Twelve bosons on Haldane's sphere at 2l = 12 with gate-screened repulsion

N = 12 bosons share the 13 orbitals of one Landau level on a sphere, a finite shell with l = 6. That is the value 2l = (4/3) N − 4 of Jain's ν = 3/4 state. With n_m the number of pairs of angular momentum 2l − m (m even), and Haldane's pseudopotentials V_m as coefficients,
H = 0.8557 n₀ + 0.277 n₂ + 0.1905 n₄ + 0.1541 n₆ + 0.1353 n₈ + 0.1256 n₁₀ + 0.1219 n₁₂.
These are the rounded values for 1/r − 1/√(r² + 100) (in units of e²/εℓ) in the n = 0 Landau level, with r the chord in magnetic lengths ℓ and radius √6. There is no neutralizing background. Bound the ground-state energy E.

Bounds are rounded outwards (lower ones down, upper ones up), and the certificate's constant down. Gaps come from the printed numbers.

The 7 numbers n_m ≥ 0 sum to 66. Spread evenly over the pair states they give 24.96, the mean energy of all 2,704,156 states. The occupations 2003000050002 of the L_z orbitals give E ≤ 19.94. An unrestricted condensate (40 ms) gives E ≤ 21.05. The best vector in 61,108 occupation states (3 s) gives E ≤ 17.33. Gaps to the best upper bound are given as shares of the 7.63 gained below that mean.

Minimizing ⟨H⟩ over mean n_m, under conditions that every state obeys, bounds E from below. The rank-k density multipole has the square G_k = 12 + 2 Σ R_k(m) n_m ≥ 0, where the 6j symbol in R_k(m) = 13(−1)^m{6 6 12−m; 6 6 k} makes it a polynomial in x = (12 − m)(13 − m)/84 − 1: R₁ = x, R₂ = (84 x² + x − 28)/55.
With G₁ alone, the minimum 13.22 has n₂ = 144/19 and n₄ ≈ 58.42, where R₁ ≈ 0.310, −0.143 and G₁ = 0. Dually, with rounded multipliers, every V_m ≥ 0.2178 + 0.1912 R₁, and Σ R_k n_m ≥ −6, so E ≥ 66·0.2178 − 6·0.1912 ≥ 13.22.
With G₁ and G₂ alone, the minimum 14.60 has n₂ ≈ 34.97, n₄ = 315/19 and n₁₂ = 159/11, where R₂ ≈ −0.357, −0.481, 1.000 and G₁ = G₂ = 0. Dually, again with rounded multipliers, every V_m ≥ 0.2423 + 0.1760 R₁ + 0.0556 R₂, so E ≥ 66·0.2423 − 6·0.2316 ≥ 14.60.
With G₁, …, G₃ alone, the minimum 16.12 has n₀ ≈ 3.07, n₂ ≈ 33.41, n₆ ≈ 13.47 and n₈ = 273/17, where R₃ ≈ 0.393, −0.429, 0.455, 0.062 and G₁ = G₂ = G₃ = 0.
With G₁, …, G₄ alone, the minimum 16.26 has n₀ ≈ 3.41, n₂ ≈ 32.16, n₆ ≈ 18.85, n₈ = 756/85 and n₁₂ = 174/65, where R₄ ≈ 0.208, −0.034, −0.267, −0.367, 1.000 and G₁ = G₂ = G₃ = G₄ = 0.
Each row gives the bound, and the multipole that its minimum violates most, both from unrounded n_m.
conditions | E ≥ | gap | worst multipole | time
G_k, k ≤ 1 | 13.22 | 54% | G₂ = −50 | <1 ms
G_k, k ≤ 2 | 14.60 | 36% | G₃ = −41 | <1 ms
G_k, k ≤ 3 | 16.12 | 16% | G₄ = −8.0 | <1 ms
G_k, k ≤ 4 | 16.26 | 14% | all ≥ 0 | <1 ms
Onsager's choice, subtracting the potential's own multipole expansion, gives 15.27 (gap 27%).

A rounded certificate for the full linear program subtracts
0.181 G₁ + 0.132 G₂ + 0.068 G₃ + 0.017 G₄
from H, leaving the constant −4.7760 and pair energies ≥ 0.3183. So E ≥ 66·0.3183 − 4.7760 ≥ 16.23. The best trial state's excess of 1.10 over that sits, by unrounded values, in G₃ (31%), G₂ (29%), G₄ (24%) and n₄ (13%), with the other 3% in smaller terms. The unrounded certificate, which isn't printed, proves the stronger 16.26.

In all, 16.26 ≤ E ≤ 17.33, with the lower bound from the unrounded certificate.

The mean n_m at each optimum, and the structure factor from all the unrounded n_m (uncertified):
m | x | spread evenly | linear program | best trial
0 | 0.86 | 18.13 | 3.41 | 5.84
2 | 0.31 | 15.23 | 32.16 | 23.96
4 | −0.14 | 12.33 | 0 | 10.74
6 | −0.50 | 9.43 | 18.85 | 13.75
8 | −0.76 | 6.53 | 8.89 | 5.92
10 | −0.93 | 3.63 | 0 | 3.96
12 | −1.00 | 0.73 | 2.68 | 1.82
G_k/12 for k = 1, …, 12, linear program: 0, 0, 0, 0, 2.51, 4.42, 1.70, 1.59, 0.76, 2.72, 1.92, 1.86.
Best trial: 0.00, 0.20, 0.41, 1.27, 1.77, 2.87, 1.93, 1.74, 1.76, 2.22, 1.70, 2.01.

Adding ⟨H⟩ ≤ 17.33 and extremizing each quantity proves that every ground state has 3.41 ≤ ⟨n₀⟩ ≤ 6.26, 17.15 ≤ ⟨n₂⟩ ≤ 33.19, 2.91 ≤ ⟨G₆⟩ ≤ 68.34 and G₁ ≤ 5.90. As L(L + 1) = 42 G₁, its angular momentum is L ≤ 15, out of a possible 72.